Hydrogen in a hard sphere with an electric field and a magnetic field

In atomic units and without spin, H = ½(p + A)² − 1/r + 0.4z, with A = 0.1(−y, x, 0), in the continuum ball r < 4, with ψ = 0 at its wall. Enclose E, the lowest level with L_z = 0. Levels are counted within that sector.

Bounds are rounded outwards (lower ones and floors down, upper ones up). Gaps come from the printed numbers.

Split off U = 0.4z + 0.005(x² + y²), which is at least −1.6 in the ball. The rest, including 0.1L_z, separates, and local energies bound its first levels:
level | orbital | at least | with U = −1.6
1 | 1s | −0.4833 | −2.0833
2 | 2p | 0.1435 | −1.4565
3 | 2s | 0.4202 | −1.1798
4 | 3d | 0.6213 | −0.9787
5 | 4f | 1.1430 | −0.4570
6 | 3p | 1.2615 | −0.3385
7 | 5g | 1.7299 | 0.1299

Try f = (4 − r)Y(0, 0), where Y(ℓ, m) are normalized spherical harmonics with Condon–Shortley signs.
  zY(0, 0) = r[(√3/3)Y(1, 0)], and ⟨r⟩ = 2.
  (x² + y²)Y(0, 0) = r²[(2/3)Y(0, 0) − (2√5/15)Y(2, 0)], and ⟨r²⟩ = 32/7.
With ⟨½p²⟩ = 5/16 and ⟨1/r⟩ = 5/8, E ≤ 0.3125 − 0.625 + 8/525 ≤ −0.2972, and the variance is 0.4260. Temple's bound E ≥ ⟨H⟩ − variance/(ρ − ⟨H⟩) needs a floor ρ under level 2 but above ⟨H⟩, and −1.4565 is too low.

To raise it, replace U by sU − 1.6(1 − s), so that every level rises with s. A floor ρ for one level then stays valid at larger s. There, each negative root of (H − ρ)v = μ(H − ρ)²v in a basis gives a floor ρ + 1/μ for one of the levels below (Lehmann). With 105 polynomials, and each s chosen beforehand from their Ritz values:
s | floor used | new floors, from level 1 | seconds, given the matrices
0.25 | 0.1299 for level 7 | −1.6935, −1.1006, −0.7571, −0.5833, −0.0556, 0.0529 | 0.004
0.3 | 0.0529 for level 6 | −1.6185, −1.0380, −0.6715, −0.5054, 0.0235 | 0.004
0.6 | 0.0235 for level 5 | −1.1929, −0.6866, −0.1985, −0.0292 | 0.003
0.7 | −0.0292 for level 4 | −1.0617, −0.5728, −0.0601 | 0.003
1 | −0.0601 for level 3 | −0.7056, −0.2256 | 0.003
With ρ = −0.2256 as the floor for level 2, the single function f gives E ≥ −0.29726 − 0.4260/0.07166 ≥ −6.3. Three orthogonal functions, each normalized, do better:
function | row of H | row of H² | coefficient
(4 − r)Y(0, 0) | −0.2973, 0.4938, −0.0082 | 0.5143, 0.0672, 0.2568 | 5
r(4 − r)Y(1, 0) | 0.4938, 0.2321, 0.5333 | 0.0672, 0.8691, 0.6062 | −3
r²(4 − r)Y(2, 0) | −0.0082, 0.5333, 0.7694 | 0.2568, 0.6062, 1.8544 | 1
That mixture has ⟨H⟩ ≈ −22.67/35 ≈ −0.64771, ⟨H²⟩ ≈ 19.4486/35 ≈ 0.55567 and variance 0.13614, so −0.98 ≤ E ≤ −0.64.

Lehmann's lower bound is Temple's for the best mixture. Here it and Ritz's upper bound use polynomials in r, x, y and z that vanish at the wall, and Δ ≈ 0.480 is the distance to level 2.
degree | functions | Lehmann from −0.2256 | Ritz | gap/Δ | seconds, given the matrices
1 | 1 | −6.3 | −0.2 | 13 | 0.002
2 | 3 | −1.09 | −0.61 | 1.0 | 0.002
3 | 6 | −0.84 | −0.68 | 0.33 | 0.002
4 | 10 | −0.719 | −0.703 | 0.033 | 0.003
5 | 15 | −0.70627 | −0.70538 | 0.0019 | 0.003
7 | 28 | −0.7055779 | −0.7055708 | 1.5e-5 | 0.003
9 | 45 | −0.705571704 | −0.705571645 | 1.2e-7 | 0.004
The first floor, −1.4565, is below E itself.

The best function has ⟨z⟩ ≈ −1.30 (f has 0) and ⟨x² + y²⟩ ≈ 1.76 (f has 3.05), and its largest weights are 0.6550 on Y(0, 0), 0.2862 on Y(1, 0), 0.0529 on Y(2, 0), 0.0055 on Y(3, 0) and 3.6e-4 on Y(4, 0) (uncertified).

Scaling the applied fields:
factor | steps in s | level 2's floor before | after | lower | upper
0.1 | 1 | −0.0165 | 0.1354 | −0.485097 | −0.485096
0.3 | 2 | −0.3365 | 0.0800 | −0.500074 | −0.500073
0.7 | 3 | −0.9765 | −0.0945 | −0.583398 | −0.583397
1 | 5 | −1.4565 | −0.2256 | −0.705572 | −0.705571
1.3 | 7 | −1.9365 | −0.3415 | −0.881837 | −0.881836